Handy–Bessis bounds for a superconducting island with Josephson energy −8 cos φ − 2.4 cos 3φ

A superconducting island has H = 4n² + V in units of its charging energy e²/2C, with V = −8 cos φ − 2.4 cos 3φ. The phase φ has period 2π, and n = −i d/dφ counts Cooper pairs, with no cut-off. V has a local minimum of −10.4 at φ = 0; a local maximum of 10.4 at φ = π. Bound the lowest level, E₀.

Bounds, including derived ones, are rounded outwards (lower ones down, upper ones up). Widths come from the printed numbers.

The lowest state has no node, so cₜ = ∫ψ cos tφ dφ are the moments of a positive measure. For a test function h, (H − E)h = R with
  R = −4h″ + (−8 cos φ − 2.4 cos 3φ − E)h.
At E = E₀, ∫Rψ dφ = 0. Taking h = cos tφ gives
  −1.2cₜ₊₃ − 4cₜ₊₁ + [4t² − E]cₜ − 4cₜ₋₁ − 1.2cₜ₋₃ = 0
With c₀ = 1, in terms of E, c₁ and c₂,
  c₃ = (−5E − 40c₁)/12
  c₄ = (−20 + 20c₁ − 5Ec₁ − 26c₂)/6
  c₅ = (25E + 122c₁ + 240c₂ − 15Ec₂)/18
  c₆ = (728 − 900E + 25E² − 8000c₁ + 400Ec₁ + 800c₂)/72
  c₇ = (−19200 − 50E + 17852c₁ − 5100Ec₁ + 75E²c₁ − 29760c₂ + 690Ec₂)/108

Their Toeplitz matrix must be positive. Where that fails, some h has R > 0, which the integral above forbids at E₀. At E = −6,
  h = 13 + 10 cos φ + 3 cos 2φ + cos 3φ
  h″ = −10 cos φ − 12 cos 2φ − 9 cos 3φ
  R = 36.8 − 19.6 cos φ + 10 cos 2φ − 1.2 cos 3φ − 16 cos 4φ − 3.6 cos 5φ − 1.2 cos 6φ
R is positive, with minimum 5.2 at φ = 0. As h > 0 too, the local energy E + R/h exceeds E, and E₀ > −6 (Barta).
At E = −4.68,
  h = 177 + 190 cos φ + 52 cos 2φ + 16 cos 3φ + 4 cos 4φ + cos 5φ
  h″ = −190 cos φ − 208 cos 2φ − 144 cos 3φ − 64 cos 4φ − 25 cos 5φ
  R = 49.16 − 42 cos φ + 22.16 cos 2φ + 2.08 cos 3φ − 21.28 cos 4φ + 26.28 cos 5φ − 23.2 cos 6φ − 4.8 cos 7φ − 1.2 cos 8φ
R is positive, with minimum 2.1 at φ ≈ ±1.85. Also h > 0, so E₀ > −4.68.
At E = −3,
  h = −6 − 10 cos φ − 3 cos 2φ − cos 3φ
  h″ = 10 cos φ + 12 cos 2φ + 9 cos 3φ
  R = 23.2 − 6.4 cos φ − cos 2φ − 12.6 cos 3φ + 16 cos 4φ + 3.6 cos 5φ + 1.2 cos 6φ
R is positive, with minimum 3.2 at φ ≈ ±2.23. Here h changes sign at φ ≈ ±2.24. Kept only where h < 0, so that hR < 0, the test function is a trial state of energy below E, so E₀ < −3.
At E = −4.5,
  h = −164.4 − 192 cos φ − 50 cos 2φ − 16 cos 3φ − 4 cos 4φ − cos 5φ
  h″ = 192 cos φ + 200 cos 2φ + 144 cos 3φ + 64 cos 4φ + 25 cos 5φ
  R = 47.4 − 52 cos φ + 38.6 cos 2φ − 37.44 cos 3φ + 24.4 cos 4φ − 28.5 cos 5φ + 23.2 cos 6φ + 4.8 cos 7φ + 1.2 cos 8φ
R is positive, with minimum 1.1 at φ ≈ ±0.405. Here h < 0, so the local energy E + R/h is below E, and E₀ < −4.5.
The table has the best bounds found as more moments are used, each with an exactly checked h. Diagonalization guides the search for E. The interval's width is relative to the first excitation energy, E₁ − E₀ ≈ 7.91.

moments up to | largest parity block | E₀ | width | seconds
harmonic 4 | 3 | [−8.6, 0.3] | 1.1 | 0.04
harmonic 6 | 4 | [−5.5, −3.4] | 0.27 | 0.02
harmonic 8 | 5 | [−4.66, −4.51] | 0.019 | 0.03
harmonic 10 | 6 | [−4.5841, −4.5779] | 7.8×10⁻⁴ | 0.05
harmonic 12 | 7 | [−4.58110, −4.58089] | 2.7×10⁻⁵ | 0.06
harmonic 14 | 8 | [−4.5809970, −4.5809927] | 5.4×10⁻⁷ | 0.08
harmonic 16 | 9 | [−4.58099489, −4.58099481] | 1.0×10⁻⁸ | 0.08

E₀ is concave in the coefficient of cos φ in V, with slope ⟨cos φ⟩. The same method gives E₀ ≥ −4.9713703 at −8.5 and E₀ ≥ −4.1947348 at −7.5. The chords to E₀ ≤ −4.58099481 at −8 put ⟨cos φ⟩ in [0.7725, 0.7808], and diagonalization gives 0.7768.

Perturbation theory about the free island multiplies its lowest state by 1 + h₁ + h₂ + …, with
  h₁ = (30 cos φ + cos 3φ)/15
  h₂ = (1200 cos 2φ + 75 cos 4φ + cos 6φ)/1800
Its energy term vanishes at orders 3 and 5. Its partial sums, of the terms as rounded, compare with the best bounds on E₀ as follows.

order | energy term | sum | (sum − nearer bound)/(E₁ − E₀)
0 and 1 | 0 | 0 | 0.58
2 | −8.08 | −8.08 | −0.44
4 | ≈ 12.57 | 4.49 | 1.1
6 | ≈ −43.42 | −38.93 | −4.3

Let E* be the lowest level for V = −4 cos φ − 2.4 cos 3φ. With test functions h,
  R = −4h″ + (−4 cos φ − 2.4 cos 3φ − E)h
  −1.2cₜ₊₃ − 2cₜ₊₁ + [4t² − E]cₜ − 2cₜ₋₁ − 1.2cₜ₋₃ = 0
  c₃ = (−5E − 20c₁)/12
  c₄ = (−10 + 20c₁ − 5Ec₁ − 16c₂)/6
  c₅ = (25E + 4c₁ + 480c₂ − 30Ec₂)/36
At E = −1.77,
  h = 581 + 456 cos φ + 86 cos 2φ + 42 cos 3φ + 10 cos 4φ + cos 5φ
  h″ = −456 cos φ − 344 cos 2φ − 378 cos 3φ − 160 cos 4φ − 25 cos 5φ
  R = 65.97 + 19.92 cos φ − 16.18 cos 2φ − 0.06 cos 3φ + 24.5 cos 4φ − 21.43 cos 5φ − 52.4 cos 6φ − 12 cos 7φ − 1.2 cos 8φ
R is positive, with minimum 2.0 at φ ≈ ±1.01. Also h > 0, so E* > −1.77.
At E = −1.58,
  h = −406 − 330 cos φ − 64 cos 2φ − 30 cos 3φ − 7 cos 4φ − cos 5φ
  h″ = 330 cos φ + 256 cos 2φ + 270 cos 3φ + 112 cos 4φ + 25 cos 5φ
  R = 54.52 − 4.2 cos φ − 7.92 cos 2φ − 11 cos 3φ − 1.06 cos 4φ − 10.78 cos 5φ + 38 cos 6φ + 8.4 cos 7φ + 1.2 cos 8φ
R is positive, with minimum 6.6 at φ ≈ ±0.450. Here h < 0, so the local energy E + R/h is below E, and E* < −1.58.
Moments up to harmonic 16 put E* in [−1.67546501, −1.67546495], and E* − E₀ in [2.90552980, 2.90552994].